Free energy of the Ising antiferromagnet on the kagome lattice

The infinite kagome lattice has sites A, B and C in each cell (x,y). The bonds are A–B, A–B(−1,0), A–C, A–C(0,−1), B–C, B–C(1,−1) and their translates, where a bare letter means cell 0. Each site has a spin + or −, and δᵢⱼ is 1 for equal spins and 0 otherwise. The Boltzmann weight has a factor (3/5)^δᵢⱼ for each bond. Up to a shift of the energy's zero, that is H = −ΣJσᵢσⱼ with βJ = −0.255. Z sums these weights on a box of N sites with free boundaries. Bound p = lim (ln Z)/N, which is −βf per site.

Bounds are rounded outwards (lower ones down, upper ones up). Gaps and percentages come from the printed numbers.

The best product state found is uniform. By Gibbs–Bogoliubov, p is at least any state's entropy plus its mean log weight, here ln 2 + ln(3/5), so p ≥ 0.1823.

Order the sites by y, then x, then letter, and write the weight as a product of one factor W per site, which depends on that site and on a few earlier ones, its shield. Summing over the last site turns its W into a number R(shield), and so on backwards, so each site multiplies Z by between min R and max R. Moving a positive factor from some sites in one W to their translates in another leaves p unchanged, and can make R more even. Each site is numbered 0, and its shield 1, 2, … is the first k of its list.
A: B(−1,0), C(0,−1), C(1,−1), C(−1,0), C(2,−1), C(−2,0), C(3,−1), C(−3,0), C(4,−1), C(−4,0), C(5,−1)
B: A, C(1,−1), C(2,−1), C(−1,0), C(3,−1), C(−2,0), C(4,−1), C(−3,0), C(5,−1), C(−4,0), C(6,−1)
C: B, A, C(−1,0), C(2,−1), C(−2,0), C(1,−1), C(3,−1), C(−3,0), C(4,−1), C(−4,0), C(5,−1)
Shield states are listed up to reversing all spins.

With nothing moved, only the sites that interact with site 0 matter.
A: W = (3/5)^(δ₀₁ + δ₀₂), so R(++) = 9/25 + 1 = 34/25, R(+−) = 2×3/5 = 6/5.
B: W = (3/5)^(δ₀₁ + δ₀₂), so R(++) = 9/25 + 1 = 34/25, R(+−) = 2×3/5 = 6/5.
C: W = (3/5)^(δ₀₁ + δ₀₂), so R(++) = 9/25 + 1 = 34/25, R(+−) = 2×3/5 = 6/5.
Hence 6/5 × 6/5 × 6/5 ≤ e^(3p) ≤ 34/25 × 34/25 × 34/25, and 0.182 ≤ p ≤ 0.308.

At k = 2, move factors from 1,2 of A to 0,2 of B and 1,2 of C to 0,1 of B.
A: W = (3/5)^(δ₀₁ + δ₀₂) · (15/17)^δ₁₂, and R = 27/85 + 15/17 = 6/5 always.
B: W = (3/5)^(δ₀₁ + δ₀₂) · (17/15)^(δ₀₁ + δ₀₂), so R(++) = 289/625 + 1 = 914/625, R(+−) = 2×17/25 = 34/25.
C: W = (3/5)^(δ₀₁ + δ₀₂) · (15/17)^δ₁₂, and R = 27/85 + 15/17 = 6/5 always.
Hence 6/5 × 34/25 × 6/5 ≤ e^(3p) ≤ 6/5 × 914/625 × 6/5, and 0.224 ≤ p ≤ 0.249.

At k = 3, move factors from 1,2 of A to 0,2 of B; 1,3 of A to 0,3 of B; 2,3 of A to 3,0 of C; 1,2 of B to 0,3 of A and 1,2 of C to 0,1 of B.
A: W = (3/5)^(δ₀₁ + δ₀₂) · (15/17)^δ₁₂ · (59/58)^(δ₁₃ + δ₂₃) · (29/27)^δ₀₃, so R(+++) = 0.35304 + 0.91304 ≈ 1.2661, R(++−) = 0.31765 + 0.94771 ≈ 1.2654, R(+−+) = R(+−−) = 0.6556 + 0.6103 = 1.2659.
B: W = (3/5)^(δ₀₁ + δ₀₂) · (17/15)^δ₀₂ · (58/59)^δ₀₃ · (27/29)^δ₁₂ · (25/22)^δ₀₁, so R(+++) = 0.42435 + 0.93103 ≈ 1.3554, R(++−) = 0.43166 + 0.91525 ≈ 1.3469, R(+−+) = 0.6703 + 0.6800 = 1.3503, R(+−−) = 0.6818 + 0.6685 = 1.3503.
C: W = (3/5)^(δ₀₁ + δ₀₂) · (58/59)^δ₀₃ · (22/25)^δ₁₂, so R(+++) = 0.3114 + 0.8800 = 1.1914, R(++−) = 0.3168 + 0.8651 = 1.1819, R(+−+) = R(+−−) = 0.5898 + 0.6000 = 1.1898.
Hence, rounding outwards, 1.2653 × 1.3469 × 1.1818 ≤ e^(3p) ≤ 1.2661 × 1.3554 × 1.1915, and 0.2333 ≤ p ≤ 0.2385.

Next, arbitrary moved factors are optimized for each side separately, the lower one by a local search. The upper bound is then the Markov entropy decomposition, which replaces the entropy per site by that of a site given its shield. Gaps are relative to Δ = p − 0.1823, the gain over uniformly random states, which is 0.0541 at the midpoint of the best bounds.
k | shield states | p ≥ | p ≤ | gap/Δ | time
2 | 6 | 0.224 | 0.249 | 46% | 0.07 s
3 | 12 | 0.2354 | 0.2372 | 3.3% | 0.08 s
4 | 24 | 0.2357 | 0.2370 | 2.4% | 0.1 s
5 | 48 | 0.23623 | 0.23649 | 0.48% | 0.1 s
7 | 192 | 0.2363725 | 0.2363818 | 0.017% | 0.2 s
9 | 768 | 0.23637693 | 0.23637738 | 0.00083% | 0.7 s
11 | 3,072 | 0.236377144 | 0.236377165 | 3.9×10⁻⁵% | 12 s

Adding C(1,−1) for A, C(2,−1) for B and C(−1,0) for C at k = 3 divides the gap by 14, while adding C(−1,0) for A, C(−1,0) for B and C(2,−1) for C at k = 4 removes 28% of it. The Bethe approximation, 0.2469, lies 19% of Δ above the best upper bound. At k = 7, the upper bound is 0.308 with nothing moved, no better with one-site factors, 0.2363843 with pairs, no better with triples and 0.2363818 with four-site factors, as with all factors.

The local distribution that attains the k = 11 upper bound has, uncertified, ⟨δᵢⱼ⟩ = 0.405, against 0.500 in the product state. With the weight (3/5)^(δᵢⱼ) changed to w^(δᵢⱼ), w = 100/167 gives p ≤ 0.234760502 and w = 1503/2500 gives p ≤ 0.237994850. As p is convex in ln w, with slope 2⟨δᵢⱼ⟩, chords to p ≥ 0.236377144 prove 0.40456 ≤ ⟨δᵢⱼ⟩ ≤ 0.40484, averaged over bonds. For the entropy s = p − 2⟨δᵢⱼ⟩ ln(3/5) that means 0.64969 ≤ s ≤ 0.64999, out of ln 2 = 0.693.